Ground-state bootstrap of coupled anharmonic modes

On the whole of ℝ², with ħ = 1, H = ½(p_x² + p_y²) + V and
  V = x² + x⁴ + 0.5y² + 0.25y⁴ + x²y + 0.1x²y² − 0.5xy³.
Bound the ground energy E₀ on both sides.

Bounds, including derived ones, are rounded outwards (lower ones down, upper ones up). Widths, growth factors and percentages come from the printed numbers, and keep two significant digits.

The partial derivatives of V are
  V_x = 4x³ + 0.2xy² − 0.5y³ + 2xy + 2x
  V_y = 0.2x²y − 1.5xy² + y³ + x² + y
Stationarity, ⟨[H, O]⟩ = 0, gives
  O = xp_x: ⟨p_x²⟩ = 4⟨x⁴⟩ + 0.2⟨x²y²⟩ − 0.5⟨xy³⟩ + 2⟨x²y⟩ + 2⟨x²⟩
  O = yp_y: ⟨p_y²⟩ = 0.2⟨x²y²⟩ − 1.5⟨xy³⟩ + ⟨y⁴⟩ + ⟨x²y⟩ + ⟨y²⟩
  O = p_x: 4⟨x³⟩ + 0.2⟨xy²⟩ − 0.5⟨y³⟩ + 2⟨xy⟩ + 2⟨x⟩ = 0
  O = p_y: 0.2⟨x²y⟩ − 1.5⟨xy²⟩ + ⟨y³⟩ + ⟨x²⟩ + ⟨y⟩ = 0
So E₀ = ⟨ε⟩, with ε = 3x⁴ + 0.3x²y² − 1.5xy³ + 0.75y⁴ + 2.5x²y + 2x² + y².

Every state has ⟨O†O⟩ ≥ 0, and the ground state also has ⟨O†[H, O]⟩ ≥ 0, as O cannot lower its energy. For O = ∂_x + W, with a polynomial W, these are ⟨P⟩ ≥ 0 and ⟨N⟩ ≥ 0, where
  P = xV_x + W² − W_x, N = ½V_xx − 2WV_x + 0.5|∇W|², and likewise in the other variables.

From below:
  O = ∂_x + 1.7x − 0.1y − 0.1xy + 0.1y²: P₁ = 4x⁴ + 0.21x²y² − 0.52xy³ + 0.01y⁴ + 1.66x²y + 0.36xy² − 0.02y³ + 4.89x² − 0.34xy + 0.01y² + 0.1y − 1.7
  O = ∂_y − 0.1 + 1.1y + x² − 0.1y²: P₂ = x⁴ − 1.5xy³ + 1.01y⁴ + 3.2x²y − 0.22y³ − 0.2x² + 2.23y² − 0.02y − 1.09
  ε − 0.5P₁ − 0.5P₂ = 0.5x⁴ + 0.195x²y² − 0.49xy³ + 0.24y⁴ + 0.07x²y − 0.18xy² + 0.12y³ − 0.345x² + 0.17xy − 0.12y² − 0.04y + 1.395
This equals 1.28 + vᵀGv, where the positive pivots of G's Gaussian elimination show that it is a sum of squares:
  v = (y², xy, x², y, x, 1), G = [0.24, −0.245, −0.04, 0.06, −0.02, −0.074; −0.245, 0.275, 0, −0.07, 0.031, 0.092; −0.04, 0, 0.5, 0.004, 0, −0.18; 0.06, −0.07, 0.004, 0.028, −0.007, −0.02; −0.02, 0.031, 0, −0.007, 0.015, 0; −0.074, 0.092, −0.18, −0.02, 0, 0.115], pivots ≈ 0.24, 0.025, 0.43, 0.0099, 0.0081, 0.0066
Hence E₀ ≥ 1.28.

From above:
  O = ∂_x + 2.9x + 0.1y: N₃ = −23.2x⁴ − 0.8x³y − 1.16x²y² + 2.86xy³ + 0.1y⁴ − 11.6x²y − 0.4xy² − 5.6x² − 0.4xy + 0.1y² + y + 5.21
  O = ∂_y + 0.1x + 1.8y: N₄ = −0.04x³y − 0.42x²y² + 5.2xy³ − 3.6y⁴ − 0.2x³ − 3.6x²y + 0.1x² − 1.7xy − 2.1y² + 2.125
  −ε − 0.2N₃ − 0.34N₄ − 0.04V_x − 0.15V_y = 1.64x⁴ + 0.1736x³y + 0.0748x²y² − 0.84xy³ + 0.454y⁴ − 0.092x³ + 1.014x²y + 0.297xy² − 0.13y³ − 1.064x² + 0.578xy − 0.306y² − 0.08x − 0.35y − 1.7645
This equals −2.22 + vᵀGv:
  v = (y², xy, x², y, x, 1), G = [0.454, −0.42, −0.194, −0.065, 0.0821, −0.252; −0.42, 0.4628, 0.0868, 0.0664, −0.0252, 0.278; −0.194, 0.0868, 1.64, 0.5322, −0.046, −0.561; −0.065, 0.0664, 0.5322, 0.198, 0.011, −0.175; 0.0821, −0.0252, −0.046, 0.011, 0.058, −0.04; −0.252, 0.278, −0.561, −0.175, −0.04, 0.4555], pivots ≈ 0.45, 0.074, 1.4, 0.0061, 0.0066, 0.026
Hence E₀ ≤ 2.22.

Give weight 1 to x and y and weight 2 to each momentum. Both conditions, for all O up to a total weight, and stationarity, for products of two such O, form a semidefinite program in the moments. Its least and greatest ⟨H⟩ bound E₀, and its duals are checked exactly. The width between the bounds is relative to the zero-point energy, E₀ − min V ≈ 1.53.

constraints | free moments | lower | upper | width | seconds
⟨V⟩ with position moments only | 14 | −0.0001 | none | — | 0.009
weight 2, without ⟨O†[H, O]⟩ ≥ 0 | 11 | 1.31 | none | — | 0.02
weight 2 (8 operators) | 17 | 1.31 | 2.01 | 0.46 | 0.02
weight 3 (16 operators) | 35 | 1.5237 | 1.542 | 0.012 | 0.07
weight 4 (30 operators) | 52 | 1.5253813 | 1.52557 | 1.2×10⁻⁴ | 0.3
weight 5 (50 operators) | 85 | 1.52538913 | 1.52538934 | 1.4×10⁻⁷ | 2

Trial states give E₀ ≤ 1.542 (Hartree product) and E₀ ≤ 1.52538915 (44 oscillator states a variable). The bootstrap's upper bound passes the first at weight 4.

With constraints left out at weight 4, each bound's distance from the opposite end of the best interval, [1.52538913, 1.52538915], grows by the factor in brackets:

restriction | lower | upper
momenta appear in no product | 1.5197 (×720) | 1.92 (×2200)
⟨O†O⟩ only without momenta | 1.435 (×12000) | 1.555 (×160)
⟨O†[H, O]⟩ ≥ 0 only to weight 3, stationarity kept | 1.5237 (×220) | 1.542 (×92)
⟨O†O⟩ only to weight 3 | 1.52452 (×110) | 1.5295 (×23)
no O of weight 4 acts on x | 1.52458 (×100) | 1.5349 (×53)

The same constraints bound other means. The further columns are uncertified.

mean of | certified at weight 4 | a loose optimum at weight 2, without ⟨O†[H, O]⟩ ≥ 0 | Hartree product state
x | [−0.02611, −0.02598] | −0.026 | −0.013
y | [−0.13258, −0.13238] | −0.14 | −0.12
x² | [0.24418, 0.24439] | 0.30 | 0.24
y² | [0.38312, 0.38339] | 0.45 | 0.36
xy | [0.03369, 0.03380] | 0.029 | 0.0016
x⁴ | [0.16738, 0.16755] | 0.093 | 0.16
p_x² | [1.05805, 1.05835] | 0.84 | 1.06

The covariance of x and y is in [0.03022, 0.03037], so they are correlated. A Gaussian with variances 0.23 and 0.34, centred at (−0.01, −0.11), gives E₀ ≤ 1.5513, above the best upper bound by 1.7% of the zero-point energy. The harmonic approximation min V + ½Σω, with min V ≈ 0 and ω ≈ 1, 1.41, gives 1.205, which is provably too low.